Masses 1, 5, 10 and 10 with charges 3, 1, 3 and 3 in a 3D trap, at coupling 0.2

In the 3D continuum (ħ = 1), with no exchange symmetry imposed,
H = p₁²/2 + p₂²/10 + p₃²/20 + p₄²/20 + 3r₁²/2 + r₂²/2 + 3r₃²/2 + 3r₄²/2 + 0.6/r₁₂ + 1.8/r₁₃ + 1.8/r₁₄ + 0.6/r₂₃ + 0.6/r₂₄ + 1.8/r₃₄.
Bound the lowest energy E.

Final and intermediate bounds are rounded outwards (lower ones down, upper ones up), with their coefficients rounded in the safe direction. Gaps come from the printed bounds.

1. No repulsion. Dropping the positive repulsion leaves independent oscillators, so E ≥ (3/2)(√3 + √5/5 + √30/10 + √30/10) ≥ 4.91.

2. Tangents. By convexity in r², g/r ≥ 3g/(2d) − gr²/(2d³):
d = 1.6: 0.6/r₁₂ ≥ 0.562 − 0.147r₁₂²/2
d = 1.4: 1.8/r₁₃ ≥ 1.928 − 0.656r₁₃²/2
d = 1.4: 1.8/r₁₄ ≥ 1.928 − 0.656r₁₄²/2
d = 1.4: 0.6/r₂₃ ≥ 0.642 − 0.219r₂₃²/2
d = 1.4: 0.6/r₂₄ ≥ 0.642 − 0.219r₂₄²/2
d = 1.3: 1.8/r₃₄ ≥ 2.076 − 0.820r₃₄²/2
The potential is then at least 7.778 + Σ Kᵢⱼrᵢ·rⱼ/2, with K = [1.541, 0.147, 0.656, 0.656; 0.147, 0.415, 0.219, 0.219; 0.656, 0.219, 1.305, 0.82; 0.656, 0.219, 0.82, 1.305].

3. A sum of squares. For symmetric B and the mass matrix M, Σ ‖(∇ⱼ + (Br)ⱼ)ψ‖²/(2mⱼ) ≥ 0 says that the kinetic energy plus r·BM⁻¹Br/2 is at least (3/2)Σ Bᵢᵢ/mᵢ. B = [1.22, 0.08, 0.4, 0.4; 0.08, 1.37, 0.27, 0.27; 0.4, 0.27, 3.18, 1.02; 0.4, 0.27, 1.02, 3.18] leaves
K − BM⁻¹B = [0.01932, 0.00588, −0.00432, −0.00432; 0.00588, 0.01864, −0.00038, −0.00038; −0.00432, −0.00038, 0.01514, −0.0033; −0.00432, −0.00038, −0.0033, 0.01514],
which is diagonally dominant, hence nonnegative. Dropping it, E ≥ 7.778 + (3/2)(1.22 + 1.37/5 + 3.18/10 + 3.18/10) ≥ 10.97.

4. A Gaussian trial state. In exp(−r·Cr/20), ⟨pᵢ²⟩ = 0.15Cᵢᵢ, and each Cartesian component has the covariance 5C⁻¹. A component of rᵢⱼ has the variance σ² = 5(C⁻¹ᵢᵢ + C⁻¹ⱼⱼ − 2C⁻¹ᵢⱼ), and ⟨1/rᵢⱼ⟩ = √(2/π)/σ. Take C = [12, 1, 4, 4; 1, 12, 3, 3; 4, 3, 28, 13; 4, 3, 13, 28], whose leading minors are 12, 143, 3728, 79665, with C⁻¹ = [7110, −255, −675, −675; −255, 6900, −480, −480; −675, −480, 3728, −1583; −675, −480, −1583, 3728]/79665.
Kinetic energy: 0.075(12 + 12/5 + 28/10 + 28/10) = 1.5
Trap: (15/2)(3·7110 + 6900 + 3·3728 + 3·3728)/79665 ≤ 4.764
Repulsion: √(31866/π)·(0.6/√14520 + 1.8/√12188 + 1.8/√12188 + 0.6/√11588 + 0.6/√11588 + 1.8/√10622) ≤ 6.668
So E ≤ 1.5 + 4.764 + 6.668 ≤ 12.94.

Result: 10.97 ≤ E ≤ 12.94. The gap is 24.5% of the trial energy's rise above step 1, 8.03.

Second case. With no exchange symmetry imposed,
H = p₁²/2 + p₂²/10 + p₃²/20 + p₄²/20 + 3r₁²/2 + r₂²/2 + 3r₃²/2 + 3r₄²/2 + 1.5/r₁₂ + 4.5/r₁₃ + 4.5/r₁₄ + 1.5/r₂₃ + 1.5/r₂₄ + 4.5/r₃₄.

1. No repulsion. As in the last case.

2. Tangents. By convexity in r², g/r ≥ 3g/(2d) − gr²/(2d³):
d = 2: 1.5/r₁₂ ≥ 1.125 − 0.188r₁₂²/2
d = 1.8: 4.5/r₁₃ ≥ 3.75 − 0.772r₁₃²/2
d = 1.8: 4.5/r₁₄ ≥ 3.75 − 0.772r₁₄²/2
d = 1.8: 1.5/r₂₃ ≥ 1.25 − 0.258r₂₃²/2
d = 2: 1.5/r₂₄ ≥ 1.125 − 0.188r₂₄²/2
d = 1.7: 4.5/r₃₄ ≥ 3.970 − 0.916r₃₄²/2
The potential is then at least 14.97 + Σ Kᵢⱼrᵢ·rⱼ/2, with K = [1.268, 0.188, 0.772, 0.772; 0.188, 0.366, 0.258, 0.188; 0.772, 0.258, 1.054, 0.916; 0.772, 0.188, 0.916, 1.124].

3. A sum of squares. B = [1.09, 0.12, 0.52, 0.52; 0.12, 1.27, 0.35, 0.16; 0.52, 0.35, 2.42, 1.26; 0.52, 0.16, 1.26, 2.61] leaves
K − BM⁻¹B = [0.02294, 0.0002, 0.00544, 0.00012; 0.0002, 0.01421, 0.00184, −0.0009; 0.00544, 0.00184, 0.0147, 0.00062; 0.00012, −0.0009, 0.00062, 0.00851],
which is diagonally dominant, hence nonnegative. Dropping it, E ≥ 14.97 + (3/2)(1.09 + 1.27/5 + 2.42/10 + 2.61/10) ≥ 17.74.

4. A Gaussian trial state. Take C = [10, 0, 7, 7; 0, 17, 3, 3; 7, 3, 21, 10; 7, 3, 10, 20], whose leading minors are 10, 170, 2647, 35017, with C⁻¹ = [5251, 441, −1190, −1309; 441, 2171, −300, −330; −1190, −300, 2477, −777; −1309, −330, −777, 2647]/35017.
Kinetic energy: 0.075(10 + 17/5 + 21/10 + 20/10) ≤ 1.313
Trap: (15/2)(3·5251 + 2171 + 3·2477 + 3·2647)/35017 ≤ 7.132
Repulsion: √(14006.8/π)·(1.5/√6540 + 4.5/√10108 + 4.5/√10516 + 1.5/√5248 + 1.5/√5478 + 4.5/√6678) ≤ 13.570
So E ≤ 1.313 + 7.132 + 13.570 ≤ 22.02.

Result: 17.74 ≤ E ≤ 22.02. The gap is 25.0% of the trial energy's rise above step 1, 17.11.

Third case. With no exchange symmetry imposed,
H = p₁²/2 + p₂²/10 + p₃²/20 + p₄²/20 + 3r₁²/2 + r₂²/2 + 3r₃²/2 + 3r₄²/2 + 3/r₁₂ + 9/r₁₃ + 9/r₁₄ + 3/r₂₃ + 3/r₂₄ + 9/r₃₄.

1. No repulsion. As in the last case.

2. Tangents. By convexity in r², g/r ≥ 3g/(2d) − gr²/(2d³):
d = 2.3: 3/r₁₂ ≥ 1.956 − 0.247r₁₂²/2
d = 2.2: 9/r₁₃ ≥ 6.136 − 0.846r₁₃²/2
d = 2.2: 9/r₁₄ ≥ 6.136 − 0.846r₁₄²/2
d = 2.2: 3/r₂₃ ≥ 2.045 − 0.282r₂₃²/2
d = 2.2: 3/r₂₄ ≥ 2.045 − 0.282r₂₄²/2
d = 2.2: 9/r₃₄ ≥ 6.136 − 0.846r₃₄²/2
The potential is then at least 24.454 + Σ Kᵢⱼrᵢ·rⱼ/2, with K = [1.061, 0.247, 0.846, 0.846; 0.247, 0.189, 0.282, 0.282; 0.846, 0.282, 1.026, 0.846; 0.846, 0.282, 0.846, 1.026].

3. A sum of squares. B = [0.97, 0.18, 0.65, 0.65; 0.18, 0.74, 0.36, 0.36; 0.65, 0.36, 2.18, 0.92; 0.65, 0.36, 0.92, 2.18] leaves
K − BM⁻¹B = [0.02912, −0.00104, 0.00104, 0.00104; −0.00104, 0.02116, 0.00012, 0.00012; 0.00104, 0.00012, 0.0177, −0.00354; 0.00104, 0.00012, −0.00354, 0.0177],
which is diagonally dominant, hence nonnegative. Dropping it, E ≥ 24.454 + (3/2)(0.97 + 0.74/5 + 2.18/10 + 2.18/10) ≥ 26.78.

4. A Gaussian trial state. Take C = [10, 1, 7, 7; 1, 11, 4, 4; 7, 4, 18, 8; 7, 4, 8, 18], whose leading minors are 10, 109, 1319, 15480, with C⁻¹ = [2540, 300, −730, −730; 300, 1620, −330, −330; −730, −330, 1319, −229; −730, −330, −229, 1319]/15480.
Kinetic energy: 0.075(10 + 11/5 + 18/10 + 18/10) = 1.185
Trap: (15/2)(3·2540 + 1620 + 3·1319 + 3·1319)/15480 ≤ 8.312
Repulsion: √(6192/π)·(3/√3560 + 9/√5319 + 9/√5319 + 3/√3599 + 3/√3599 + 9/√3096) ≤ 24.811
So E ≤ 1.185 + 8.312 + 24.811 ≤ 34.31.

Result: 26.78 ≤ E ≤ 34.31. The gap is 25.6% of the trial energy's rise above step 1, 29.4.